Density-matrix conditions for a C₁₀H₁₀ non-Kekulé diradical with one octagon in the Pariser–Parr–Pople model

The molecule is C₁₀H₁₀, with the SMILES [CH2]C1=CC=CC=CC([CH2])=C1. Its 10 carbons, numbered in that order, have one π orbital each, and the 10 bonds are 1–2–…–9, 2–10 and 8–10. The Hamiltonian is H = −t Σ hᵢⱼ + U Σ nᵢ↑nᵢ↓ + Σ Vᵢⱼ(nᵢ − 1)(nⱼ − 1), where hᵢⱼ = Σσ (c†ᵢσ cⱼσ + h.c.) hops along a bond. Here t = 2.4 eV and U = 8 eV. The geometry is idealized as flat, with bonds of 1.4 Å, regular rings and radial bonds from the rings. The last sum has each pair of atoms once. At r Å apart, Vᵢⱼ is the screened form U/(2√(1 + 0.6117r²)) rounded to 0.01 eV, which at the shortest distances gives 2.70 eV at 1.40 Å, 1.93 eV at 2.328 Å and 1.77 eV at 2.59 Å.

We bound E₀, the lowest energy of this finite lattice model with 10 π electrons and any spin, by minimizing ⟨H⟩ under conditions that every two-electron density matrix obeys. The dual solutions are verified in interval arithmetic.

Bounds are rounded outwards (lower ones down, upper ones up). Gaps, gains and their percentages come from the printed numbers.

The Hückel levels are ±5.158, ±3.883, ±3.704, ±1.483 and 0 (twice) eV, so 10 free electrons leave an open shell, with two in the two orbitals at 0 eV. The best determinant found, with Sᶻ = 1, gives E₀ ≤ −16.720 eV and a Lanczos vector of spin 1 over 63,504 determinants gives E₀ ≤ −18.068 eV, a correlation energy of 1.348 eV.

Averaged over spin rotations and the symmetry (1↔9, 2↔8, 3↔7, 4↔6), the one- and two-electron density matrices have 1358 distinct entries, which fix ⟨H⟩ and are tied by ⟨Σnᵢ⟩ = 10 and ⟨c†c(Σnᵢ − 10)⟩ = 0. Condition D asks for ⟨A†A⟩ ≥ 0 for every combination A of products cc, which gives blocks of 55 singlet and 45 triplet pairs. Alone, it lets all 45 electron pairs take the ground state of two electrons with the one-body terms divided by 9, after the products of charges are expanded. That energy is at least −3.1922 eV for a singlet and −3.1441 eV for a triplet, so E₀ ≥ 77.96 + 45×(−3.1922) = −65.6890 eV. This puts 6.05 electrons in one orbital.

Q does the same for c†c†, and G for c†c less a constant, with 100 charge and 100 spin operators. T1 and T2 ask for ⟨A†A + AA†⟩ ≥ 0 with A made of ccc or of c†cc, in which three-electron terms cancel. Here their terms lie on at most two atoms or on one of the 12 connected triples. Symmetry splits the blocks further.

conditions | largest block | seconds | E₀ ≥ | gap/correlation energy
DQ | 31 | 2.5 | −23.421 | 397%
DG | 52 | 7.6 | −18.874 | 60%
DQG | 52 | 8.0 | −18.734 | 49%
DQG + T1 | 58 | 10 | −18.615 | 41%
DQG + T2 terms within a bond | 52 | 8.4 | −18.734 | 49%
DQG + T2 terms on any two atoms | 144 | 15 | −18.539 | 35%
DQG + T1 + T2 | 180 | 21 | −18.431 | 27%

The optima found violate the missing conditions by these lowest eigenvalues, for A with a unit vector of coefficients over distinct products of spin orbitals.

optimum | Q (singlet, triplet) | G (charge, spin) | T1 (spin ½, 3/2) | T2 (spin ½, 3/2)
D | −3.2, −3.2 | −15, −24 | −2.7, −1.3 | −11, −10
DQ | imposed | −4.0, −2.5 | −0.50, −0.50 | −4.0, −1.1
DG | −0.050, −0.012 | imposed | −0.025, −0.011 | −0.035, −0.016
DQG | imposed | imposed | −0.0097, −0.0092 | −0.021, −0.015
DQG + T1 | imposed | imposed | imposed | −0.017, −0.013

A most violated T2 operator at the DQG optimum has 12.7%, 87.1% and 0.2% of its weight on one, two and three atoms. Of the 0.303 eV that T1 and T2 gain together, T1 alone brings 39% and T2 within bonds 0%. Taking one block out of DQG lowers its unrounded bound (in eV) by 2.639 for G's charge block, 0.587 for G's spin block, 0.125 for D's singlets, 0.125 for Q's singlets, 0.004 for D's triplets and 0.004 for Q's triplets. Some of the uncertified optimal moments compare with the symmetry-averaged trial state's as follows.

moment | DQ | DQG | all five | trial state
⟨n₁↑n₁↓⟩ | 0.000 | 0.095 | 0.098 | 0.105
⟨n₂↑n₂↓⟩ | 0.000 | 0.163 | 0.172 | 0.177
⟨n₃↑n₃↓⟩ | 0.000 | 0.127 | 0.138 | 0.143
⟨n₄↑n₄↓⟩ | 0.000 | 0.148 | 0.154 | 0.160
⟨n₅↑n₅↓⟩ | 0.000 | 0.132 | 0.142 | 0.148
⟨h₁₂⟩ | 0.000 | 1.244 | 1.238 | 1.272
⟨h₂₃⟩ | 0.000 | 0.853 | 0.858 | 0.827
⟨h₂,₁₀⟩ | 0.000 | 0.945 | 0.961 | 0.946
⟨h₃₄⟩ | 0.000 | 1.247 | 1.261 | 1.273
⟨h₄₅⟩ | 0.000 | 1.093 | 1.092 | 1.090
⟨S₁·S₂⟩ | 0.000 | −0.334 | −0.314 | −0.315
⟨S₂·S₃⟩ | 0.000 | −0.161 | −0.149 | −0.135
⟨S₂·S₁₀⟩ | 0.000 | −0.197 | −0.192 | −0.180
⟨S₃·S₄⟩ | 0.000 | −0.318 | −0.313 | −0.309
natural occupation 4 | 1.000 | 1.780 | 1.758 | 1.766
natural occupation 5 | 1.000 | 1.000 | 1.000 | 1.000
natural occupation 6 | 1.000 | 1.000 | 0.999 | 1.000
natural occupation 7 | 1.000 | 0.220 | 0.243 | 0.233

As the electron number N varies, the first three rungs give these lower bounds.

N | best determinant | trial spin | E₀ ≤ | DQ | DG | DQG | last gap/correlation energy
8 | −18.529 | 0 | −20.219 | −22.741 | −20.871 | −20.736 | 31%
9 | −18.382 | 1/2 | −20.087 | −23.838 | −21.187 | −21.002 | 54%
10 | −16.720 | 1 | −18.068 | −23.421 | −18.874 | −18.734 | 49%
11 | −10.382 | 1/2 | −12.087 | −15.838 | −13.597 | −13.002 | 54%
12 | −2.529 | 0 | −4.219 | −6.741 | −5.625 | −4.736 | 31%